Driven two-photon Jaynes–Cummings model with a Kerr term: which of two sectors lies lower

A doublet (σz = ±1, σ₊ = σ₋† = |↑⟩⟨↓|) couples to an untruncated oscillator a. In units of a's quantum,
H = a†a + 1.5σz + 0.25a†²a² + 0.25(a²σ₊ + a†²σ₋) + 1.5(σ₊ + σ₋).
E₁ is the lowest energy among the states that H connects to |0,↓⟩ (no quanta), and E₂ the same for |1,↓⟩. Enclose E₂ − E₁.

Bounds are rounded outwards (lower ones down, upper ones up), and pivots are rounded down. Gaps come from the printed numbers.

First sector. a²σ₊ annihilates |0,↓⟩, and σ₊ and a†²σ₋ alternately generate |0,↓⟩, |0,↑⟩, |2,↓⟩, |2,↑⟩, |4,↓⟩, …. In this chain d(n) = ⟨n|H|n⟩ and β(n) = ⟨n−1|H|n⟩², counting sites from 0.
|2j,↓⟩: d(2j) = 2j − 1.5 + 0.25(2j)(2j−1) = j² + 1.5j − 1.5, β(2j) = 0.0625(2j)(2j−1).
|2j,↑⟩: d(2j+1) = 2j + 1.5 + 0.25(2j)(2j−1) = j² + 1.5j + 1.5, β(2j+1) = 2.25.
Thus d = −1.5, 1.5, 1, 4, 5.5, 8.5, 12, 15, … and β = 0, 2.25, 0.125, 2.25, 0.75, 2.25, 1.875, 2.25, ….

Second sector. a²σ₊ annihilates |1,↓⟩, and σ₊ and a†²σ₋ alternately generate |1,↓⟩, |1,↑⟩, |3,↓⟩, |3,↑⟩, |5,↓⟩, ….
|2j+1,↓⟩: d(2j) = (2j+1) − 1.5 + 0.25(2j+1)(2j) = j² + 2.5j − 0.5, β(2j) = 0.0625(2j+1)(2j).
|2j+1,↑⟩: d(2j+1) = (2j+1) + 1.5 + 0.25(2j+1)(2j) = j² + 2.5j + 2.5, β(2j+1) = 2.25.
Thus d = −0.5, 2.5, 3, 6, 8.5, 11.5, 16, 19, … and β = 0, 2.25, 0.375, 2.25, 1.25, 2.25, 2.625, 2.25, ….

In the first sector, ψ = (50, −21, 3, −1) has Σψ² = 2951 and Σdψ² = −3750 + 661.5 + 9 + 4 = −3075.5, and the links subtract 2(1050√2.25 + 63√0.125 + 3√2.25) ≥ 3203.5, so ⟨H⟩ ≤ (−3075.5 − 3203.5)/2951 ≤ −2.127. For any weight q > 0, a link can lower the energy by at most qψ(n)² + (β/q)ψ(n−1)², by a completed square. So H ≥ diag R, with R(n) = d(n) − q(n) − β(n+1)/q(n+1) and q(0) = 0. In the second sector, q(2j) = 1.25(2j+1) and q(2j+1) = 6.25 give, for n ≥ 1,
R(2j) = j² + 2.5j − 0.5 − 1.25(2j+1) − 0.36 = j² − 2.11,
R(2j+1) = j² + 2.5j + 2.5 − 6.25 − 0.05(2j+2) = j² + 2.4j − 3.85.
Beyond site 3, R(n) ≥ R(4) = 1.89 ≥ x = −1.137, so there the pivots of H − x, eliminated inwards by p(n) = d(n) − x − β(n+1)/p(n+1), are at least q(n). From q(4) = 6.25, rounding down:
p(3): 7.137 − 1.25/6.25 → 6.937
p(2): 4.137 − 2.25/6.937 → 3.812
p(1): 3.637 − 0.375/3.812 → 3.538
p(0): 0.637 − 2.25/3.538 → 0.001
All are positive, so E₂ ≥ −1.137 > −2.127 ≥ E₁.

Conversely, for E₂, ψ = (50, −21, 3, −1) has Σψ² = 2951 and Σdψ² = −1250 + 1102.5 + 27 + 6 = −114.5, and the links subtract 2(1050√2.25 + 63√0.375 + 3√2.25) ≥ 3236.1, so ⟨H⟩ ≤ (−114.5 − 3236.1)/2951 ≤ −1.135. For E₁, q(2j) = 1.25(2j) and q(2j+1) = 5 give
R(2j) = j² + 1.5j − 1.5 − 1.25(2j) − 0.45 = j² − j − 1.95,
R(2j+1) = j² + 1.5j + 1.5 − 5 − 0.05(2j+1) = j² + 1.4j − 3.55.
Beyond site 3, R(n) ≥ R(4) = 0.05 ≥ x = −2.129, and from q(4) = 5:
p(3): 6.129 − 0.75/5 → 5.979
p(2): 3.129 − 2.25/5.979 → 2.752
p(1): 3.629 − 0.125/2.752 → 3.583
p(0): 0.629 − 2.25/3.583 → 0.001
Hence 0.99 ≤ E₂ − E₁ ≤ −1.135 + 2.129 = 0.994.

With more digits, and the two gaps' sum relative to the splitting of about 0.992:
last site kept | E₁ | E₂ | both gaps/splitting | decided | time
1 | [−2.1288, −2.1213] | [−1.137, −1.121] | 0.024 | yes | 5 ms
2 | [−2.12823, −2.12722] | [−1.1362, −1.1348] | 0.0024 | yes | 6 ms
3 | [−2.128035, −2.128011] | [−1.136019, −1.135982] | 6.1e-5 | yes | 8 ms
So 0.991992 ≤ E₂ − E₁ ≤ 0.992053 from the last row, against 1 without the coupling. The last row's upper states have ⟨a†a⟩ ≈ 0.00517 and ⟨σz⟩ ≈ −0.702, against ⟨a†a⟩ ≈ 1.01 and ⟨σz⟩ ≈ −0.696 (uncertified).

With the couplings scaled by λ:
λ | E₂ − E₁
0.25 | [0.999, 1.000]
0.5 | [0.999, 1.000]
0.75 | [0.996, 0.997]
1 | [0.991, 0.993]
1.25 | [0.984, 0.985]
1.5 | [0.974, 0.975]
2 | [0.945, 0.946]